A band-filling lower bound for the Hubbard model on the square lattice with diagonal bonds at n = 1

Spin-½ electrons move on an infinite two-dimensional lattice. The bond vectors, in the lattice basis, are of two types:
  α (sides): (1,0), (0,1), with t = 1
  β (diagonals): (1,1), (1,−1), with t = 0.5
Each site has eight bonds.

  H = −Σ_bonds t T_ij + Σ_sites U d_i,

with T_ij = Σ_σ (c†_iσ c_jσ + h.c.), n_i = n_i↑ + n_i↓ and d_i = n_i↑ n_i↓. Here U = 12. There is n = 1 electron per site, and e is the ground-state energy per site. How well does Pauli's principle for the Hubbard operators bound e?

Bounds are rounded outwards (lower ones down, upper ones up). Gaps and percentages come from the printed numbers.

All sites are equivalent, so a ground state averaged over lattice symmetries and spin rotations has ⟨n_iσ⟩ = 1/2. Split c_σ into ξ_σ = c_σ(1 − n_−σ) and η_σ = c_σ n_−σ. Their mean anticommutators are 1/2 and 1/2, with no cross term. On a site Σ_σ η†η = 2d and ξ†η = 0, so for any μ and λ, H − μN is a quadratic form in (ξ, η). Each level ε of the hopping matrix gives it the block [[ε − μ, ε − λ], [ε − λ, ε − μ + 6]]. Since 0 ≤ A†A ≤ {A, A†} for any sum A of these operators, the matching block of occupations lies between 0 and diag(1/2, 1/2). Its least energy f is the sum of the negative eigenvalues of that diagonal matrix times the form's block. They solve E² − τE + D = 0, with τ the product's trace and D its determinant. With both spins,
  e ≥ μ + 2 avg f(ε),
where avg is the mean over the levels.

The band is ε = −2 cos k₁ − 2 cos k₂ − cos(k₁ + k₂) − cos(k₁ − k₂). Let w sum the products of t over the walks of j steps from the origin to each site. By j:
    1: 1 on (−1,0), (0,−1), (0,1), (1,0); 0.5 on (−1,−1), (−1,1), (1,−1), (1,1). Σw² = 5.
    2: 5 on (0,0); 2 on 8 sites; 1.5 on 4 sites; 1 on 8 sites; 0.25 on 4 sites. Σw² = 74.25.
    3: 13.5 on 4 sites; 12 on (0,0); 10.125 on 4 sites; 6 on 4 sites; 5.25 on 8 sites; 3 on 4 sites; 2.5 on 4 sites; 1.875 on 8 sites; 0.75 on 8 sites; 0.125 on 4 sites. Σw² = 1741.25.
    4: 74.25 on (0,0); 57 on 4 sites; 51 on 4 sites; 38.5 on 4 sites; 32 on 8 sites; 19 on 4 sites; 15 on 4 sites; 13 on 8 sites; 8 on 8 sites; 4.375 on 4 sites; 3.5 on 8 sites; 3 on 4 sites; 1.75 on 8 sites; 0.5 on 8 sites; 0.0625 on 4 sites. Σw² ≈ 47479.
The moment M_j = avg ε^j is (−1)^j w at the start, and M_2j = Σw². These and longer walks give M_1 = 0, M_2 = 5, M_3 = −12, M_4 = 74.25, M_5 = −330, M_6 = 1741.25, M_7 = −8925 and M_8 ≈ 47479. Numbers marked ≈ are rounded from exact fractions, which the later steps use.

A site's |t| add up to 6, so x = ε/6 lies in [−1, 1], and any polynomial p(x) ≤ f there gives a bound. It suffices that p ≤ 0, p ≤ τ and p² − τp + D ≥ 0, which exact root isolation confirms. The mean of x^j is M_j/6^j, shown rounded where it is long.
  μ = 2.6, λ = 0: τ = ε + 0.4, D = 0.2ε − 2.21, p = −2.405x² + 3x − 1.337, and 2.6 + 2(−1.337 − 2.405 × 5/36) gives e ≥ −0.7421.
  μ = 2.4, λ = 0.3: τ = ε + 0.6, D = 0.45ε − 2.1825, p = 0.236x⁴ − 0.738x³ − 2.614x² + 3.325x − 1.224, and 2.4 + 2(−1.224 − 2.614 × 5/36 − 0.738 × (−1/18) + 0.236 × 11/192) gives e ≥ −0.6651.
  μ = 3.7, λ = 0.3: τ = ε − 0.7, D = −0.2ε − 2.15, p = −0.455x⁶ + 0.307x⁵ + 1.415x⁴ − 0.453x³ − 2.817x² + 3.295x − 1.863, and 3.7 + 2(−1.863 − 2.817 × 5/36 − 0.453 × (−1/18) + 1.415 × 11/192 + 0.307 × (−0.042438) − 0.455 × 0.037321) gives e ≥ −0.6561.
For the last, with each entry rounded from its exact value:
ε | τ | D | roots | f | p
−6 | −6.700 | −0.950 | −6.839, 0.139 | −6.839 | −6.869
−4.5 | −5.200 | −1.250 | −5.430, 0.230 | −5.430 | −5.434
−3 | −3.700 | −1.550 | −4.080, 0.380 | −4.080 | −4.086
−1.5 | −2.200 | −1.850 | −2.849, 0.649 | −2.849 | −2.851
0 | −0.700 | −2.150 | −1.857, 1.157 | −1.857 | −1.863
1.5 | 0.800 | −2.450 | −1.216, 2.016 | −1.216 | −1.217
3 | 2.300 | −2.750 | −0.868, 3.168 | −0.868 | −0.885
4.5 | 3.800 | −3.050 | −0.681, 4.481 | −0.681 | −0.728
6 | 5.300 | −3.350 | −0.571, 5.871 | −0.571 | −0.571

Upper bounds come from trial states. Uncorrelated sites, filled at random so as to minimize just the on-site terms, have energy 0. A Hartree–Fock state in a doubled cell (local spins up to 0.47, hardly any net spin) gives e ≤ −0.3224. Separate strips holding 3/4 of the bonds, in matrix-product states of bond dimension 120, give e ≤ −0.3248. A gap is the distance from a lower bound to −0.3248, relative to the energy 0.3248 gained over the uncorrelated sites.

Higher degrees use longer walks:
highest degree allowed | μ | λ | lower bound | gap | seconds
2 | 2.6 | 0 | −0.7421 | 128% | 0.4
4 | 2.4 | 0.3 | −0.6651 | 105% | 0.3
6 | 3.7 | 0.3 | −0.6561 | 102% | 0.4
8 | 2.02 | 0.31 | −0.6498 | 100% | 0.5
12 | 3.98 | 0.31 | −0.6498 | 100% | 1
16 | 3.64 | 0.31 | −0.6497 | 100% | 1
24 | 2.51 | 0.31 | −0.6497 | 100% | 6

Bounding the two parts of H separately gives −1.7325 for the free band (at degree 24) and 0 for the on-site term, a gap of 433%. The table's last row closes 77% of that. With λ = μ, so that no multiple of ξ†η = 0 is added to H − μ Σ c†c, degree 24 gives −0.9468 in place of −0.6497.

Anderson's bound instead spreads one cell of H − μN over equivalent terms of an operator h on the sites 00 01 02 10 11 12, numbered from 1, and takes its lowest level over all particle numbers. Sites are named by position, so 10 is the site at (1,0). The best weights, at μ = 5.51, round to
  h = −1.2(T_12 + T_23 + T_45 + T_56)/4 − 0.17(T_14 + T_36)/2 − 0.63 T_25 − (T_15 + T_24 + T_26 + T_35)/4 + 2.04(d_1 + d_3 + d_4 + d_6)/4 + 9.96(d_2 + d_5)/2 − 0.54(n_1 + n_3 + n_4 + n_6)/4 − 4.97(n_2 + n_5)/2.
With 0, 1, 2, … electrons the lowest levels are about 0.00, −3.31, −5.69, −5.90, −6.06, −6.116, −6.117, −5.83, −5.42, −4.95, −4.43, −2.15, 0.98. The proved minimum gives e ≥ −6.1174 + 5.51 = −0.6074. A separate certificate, not shown, has less rounded coefficients, and its own minimum over all particle numbers gives −0.6073.
Below, n varies, and new upper bounds are from mean-field states.
n | separate parts | degree 24 | cluster | upper bound
1/4 | −1.1487 | −1.1157 | −1.4075 | −0.9561
1/2 | −1.7153 | −1.5033 | −1.8484 | −1.0650
3/4 | −1.8661 | −1.2871 | −1.5102 | −0.7648
1 | −1.7325 | −0.6497 | −0.6073 | −0.3248
The cluster beats the degree-24 bound at n = 1.

Result: −0.6073 ≤ e ≤ −0.3248, a gap of 87%. The lower bound comes from the separate certificate for the cluster.